Electron capture from He⁺ (n = 2) into Mn²⁴⁺ (n = 17)

An electron in ℝ³ has H = −½Δ − 25/r_A − 2/r_B in atomic units, with A and B fixed R apart. In ξ = (r_A+r_B)/R and η = (r_B−r_A)/R, the level 17vπ of MnHe²⁶⁺ has axial angular momentum m = 1, no node in ξ and 15 nodes in η, and 18wπ has one more in η (the names are those of the united atom). How close do their energies E come for 30 ≤ R ≤ 45?

Bounds are rounded outwards (lower ones down, upper ones up). Percentages and the tables' bounds on the gap come from the printed numbers.

A's n = 17 parabolic state with n₁ = 0, n₂ = 15 has E ≈ −1.081 − 2/R − 153/(5R²) − 491.1/R³, and B's n = 2 state with n₂ = 0 has E ≈ −1/2 − 25/R + 75/(2R³). To order 1/R these uncertified curves meet at 23/(168/289) = 39.6, and with all their terms at 37.5. Their combinations have 15 + 0 = 15 or 16 nodes in η.

With E = −2p²/R², 2r_Ar_B(H−E) is the sum of X = −∂(ξ²−1)∂ + 1/(ξ²−1) + p²(ξ²−1) − 27Rξ on ξ > 1 and Y = −∂(1−η²)∂ + 1/(1−η²) + p²(1−η²) − 23Rη on |η| < 1. Both levels use X's lowest eigenvalue α, with Y's 16th or 17th β. Those never coincide, so 17vπ and 18wπ can't cross. As α + β grows with p and vanishes at a level, the level is above a trial energy exactly when α + β > 0 there. On Laguerre and Legendre series, X and Y are diagonal plus a sum of squares. Dropping the squares beyond a cut gives exact floors under α and β, and zeroing the coefficients beyond it gives ceilings.
At R = 37.057 and p = 28.4105, 17vπ has α ≤ −926.387 and β ≤ 926.385, so α + β ≤ −0.002, and 18wπ has α ≥ −926.388 and β ≥ 926.398, so α + β ≥ 0.01. In Y, 807.2(1−η²) − 852.3η crests at η = −0.53 with the value 1032.2, 105.8 above 17vπ's β ≈ 926.4, so the electron has to tunnel from B to A.

At 37.057, cuts at N Laguerre and L Legendre terms give:
N | L | 17vπ | 18wπ | apart by at least | time
3 | 38 | [−1.68, −1.17] | [−1.47, −1.12] | overlap | 20 ms
4 | 41 | [−1.200, −1.175] | [−1.176, −1.160] | overlap | 30 ms
4 | 45 | [−1.1777, −1.1755] | [−1.1760, −1.1749] | overlap | 30 ms
4 | 49 | [−1.17593, −1.17557] | [−1.17566, −1.17552] | overlap | 40 ms
5 | 49 | [−1.175588, −1.175576] | [−1.175543, −1.175531] | 0.000033 | 40 ms
6 | 53 | [−1.1755781, −1.1755780] | [−1.1755333, −1.1755331] | 0.0000447 | 30 ms

From 30 to 45 the two trade places. The last column has each one's probability (uncertified) of being on B's side of the crest in Y's potential.
R | 17vπ | 18wπ | gap ≤ | on B
30 | [−1.34, −1.33] | [−1.23, −1.22] | 0.12 | >0.99, 0.02
37.05 | [−1.17569, −1.17568] | [−1.17559, −1.17558] | 0.00011 | 0.95, 0.05
37.055 | [−1.175605, −1.175604] | [−1.175553, −1.175552] | 5.3×10⁻⁵ | 0.76, 0.24
37.057 | [−1.17557805, −1.17557804] | [−1.17553317, −1.17553316] | 4.49×10⁻⁵ | 0.50, 0.50
37.06 | [−1.175552, −1.175551] | [−1.175491, −1.175490] | 6.2×10⁻⁵ | 0.16, 0.84
37.065 | [−1.17553, −1.17552] | [−1.17541, −1.17540] | 0.00013 | 0.04, 0.96
45 | [−1.150, −1.149] | [−1.056, −1.055] | 0.095 | <0.01, >0.99

A table says nothing between its rows, but the product RE falls as R grows, by the virial theorem. So on a stretch [x, y] the gap is at least (y × 18wπ's floor at y − x × 17vπ's ceiling at x)/y. For instance,
on [41.8, 45], (41.8×1.157 − 45×1.056)/45 ≥ 0.0187;
on [39.9, 41.8], (39.9×1.164 − 41.8×1.099)/41.8 ≥ 0.0120;
on [38.8, 39.9], (38.8×1.168 − 39.9×1.128)/39.9 ≥ 0.00779;
on [37.05747, 37.05808], (37.05747×1.175572 − 37.05808×1.17552)/37.05808 ≥ 3.26×10⁻⁵;
on [37.0569, 37.05747], (37.0569×1.175579 − 37.05747×1.175528)/37.05747 ≥ 3.29×10⁻⁵;
on [37.05631, 37.0569], (37.05631×1.175586 − 37.0569×1.175535)/37.0569 ≥ 3.22×10⁻⁵;
on [33.1, 34.84], (33.1×1.256 − 34.84×1.188)/34.84 ≥ 0.00527;
on [30, 33.1], (30×1.335 − 33.1×1.199)/33.1 ≥ 0.0109.
39 stretches prove a gap of at least 3.00×10⁻⁵, 55 stretches (2.7 s) prove 4.10×10⁻⁵, and 86 stretches (3.9 s) prove 4.40×10⁻⁵. So the least gap is in [4.40×10⁻⁵, 4.49×10⁻⁵], which fixes it to 2.0%; its top end is 0.0090% of He⁺'s n = 2 binding energy.

The slopes of the two series differ by 23/R² − 61.2/R³ − 1586/R⁴ = 0.0147 at R = 37.1. With that, Landau–Zener theory (no bound) gives even odds of capture in one passage at the radial speed π(4.49×10⁻⁵)²/(2 ln 2 × 0.0147) = 3.1×10⁻⁷.